A strict-correlation bound on the ground state of three electrons hopping on 8 sites of a simple cubic lattice

A finite lattice model has three spin-polarized electrons, at most one per site. The sites are A (1,0,0), B (0,0,1), C (1,0,1), D (1,1,1), E (0,0,2), F (1,0,2), G (1,1,2), H (1,0,3). The Coulomb pair energy 100/r is rounded to w = 100, 71, 58, 50, 45, 33 at squared distances r² = 1, 2, 3, 4, 5, 9. A trap 10r² around C gives the rounded site energies v = A 10, B 10, C 0, D 10, E 20, F 10, G 20, H 40. With n_i counting the particles on site i, the Hamiltonian is Ĥ = T + Σ v_i n_i + W, where W is the total repulsion and T hops with amplitude −t = −5 along the bonds AC, BC, BE, CD, CF, DG, EF, FG, FH. E₀ is its lowest eigenvalue.

Bounds are rounded outwards (lower ones down, upper ones up). Gaps come from the printed numbers.

The pair energies are
   B   C   D   E   F   G   H
A 71 100  71  45  50  45  33
B    100  71 100  71  58  45
C        100  71 100  71  50
D             58  71 100  45
E                100  71  71
F                    100 100
G                         71

Upper bounds. Without hopping, a best configuration (list of occupied sites) is ABH, with repulsion 71 + 33 + 45 = 149 and site energy 60, so E₀ ≤ 209. A trial vector from diagonalizing 56 states gives E₀ ≤ 201.38, with ⟨n⟩ = A 0.99, B 0.27, C 0.02, D 0.27, E 0.59, F 0.13, G 0.59, H 0.13 (rounding makes them total 2.99). Gaps are relative to the 7.62 that hopping gains.

Lower bounds. For any potential u, Ĥ = (T + Σ (v_i + u_i) n_i) + (W − Σ u_i n_i). The first part describes free fermions, and is at least the sum of its lowest filled levels, which are rounded down here. The second is classical, and is at least its minimum over the 56 configurations.
1. Take u = 0. The filled levels sum to −6.82 + 6.99 + 7.92 = 8.09. The classical minimum is 149, at ABH (tied with ADH, AEH and AGH). So E₀ ≥ 157.09 (gap 581%).
2. Take u = −v, which leaves bare hopping. The filled levels sum to −13.10 − 5.00 − 5.00 = −23.10. The classical minimum is 149 + 60 = 209, at ABH (tied with ADH). So E₀ ≥ 185.90 (gap 203%).
3. Take the mean field of the trial occupations, Σ_{j≠i} w_ij ⟨n_j⟩, rounded and shifted: u = (0, 96, 152, 96, 49, 117, 49, 51). The filled levels sum to 9.82 + 67.46 + 68.33 = 145.61. The classical minimum is 195 − 299 = −104, at BCH (tied with CDH). So E₀ ≥ 41.61 (gap 2097%).
4. Maximize over u, which is Kohn–Sham theory with the strictly correlated functional, and round: u = (23.6, 35.6, 69.6, 35.6, 23.8, 43, 23.8, 0). The filled levels sum to 32.69 + 35.72 + 39.60 = 108.01. The classical minimum is 192 − 102.2 = 89.8, at ABF (tied with ABH, ACH, ADF, ADH, AEG, BCH, BDH and CDH). So E₀ ≥ 197.81 (gap 47%).

Before u is rounded, mixtures of the free ground states and of the classical minima share one density, A 0.98, B 0.27, C 0.04, D 0.27, E 0.45, F 0.19, G 0.45, H 0.37 (uncertified; rounding makes them total 3.02). The gap of 3.57 has two sources: the trial vector lies 1.65 above step 4's sum of levels and 1.92 above its classical minimum. Eight of the vector's likeliest configurations are
configuration | repulsion W | Σu | W − Σu above its minimum | probability
AEG | 45 + 45 + 71 = 161 | 71.2 | 0 | 0.380
ABG | 71 + 45 + 58 = 174 | 83 | 1.2 | 0.166
ADE | 71 + 45 + 58 = 174 | 83 | 1.2 | 0.166
ABH | 71 + 33 + 45 = 149 | 59.2 | 0 | 0.051
ADH | 71 + 33 + 45 = 149 | 59.2 | 0 | 0.051
ABF | 71 + 50 + 71 = 192 | 102.2 | 0 | 0.041
ADF | 71 + 50 + 71 = 192 | 102.2 | 0 | 0.041
AEF | 45 + 50 + 100 = 195 | 90.4 | 14.8 | 0.022

Changing the hopping, with u optimized anew and each gap relative to that hopping's gain:
t | E₀ ≥, with u = 0 | E₀ ≥, best u | E₀ ≤ | gap
2 | 166.5 | 206.11 | 207.87 | 156%
5 | 157.0 | 197.81 | 201.38 | 47%
20 | 92.9 | 138.94 | 148.42 | 16%
50 | −43.6 | 5.33 | 20.47 | 8.0%
200 | −734.8 | −683.64 | −665.65 | 2.1%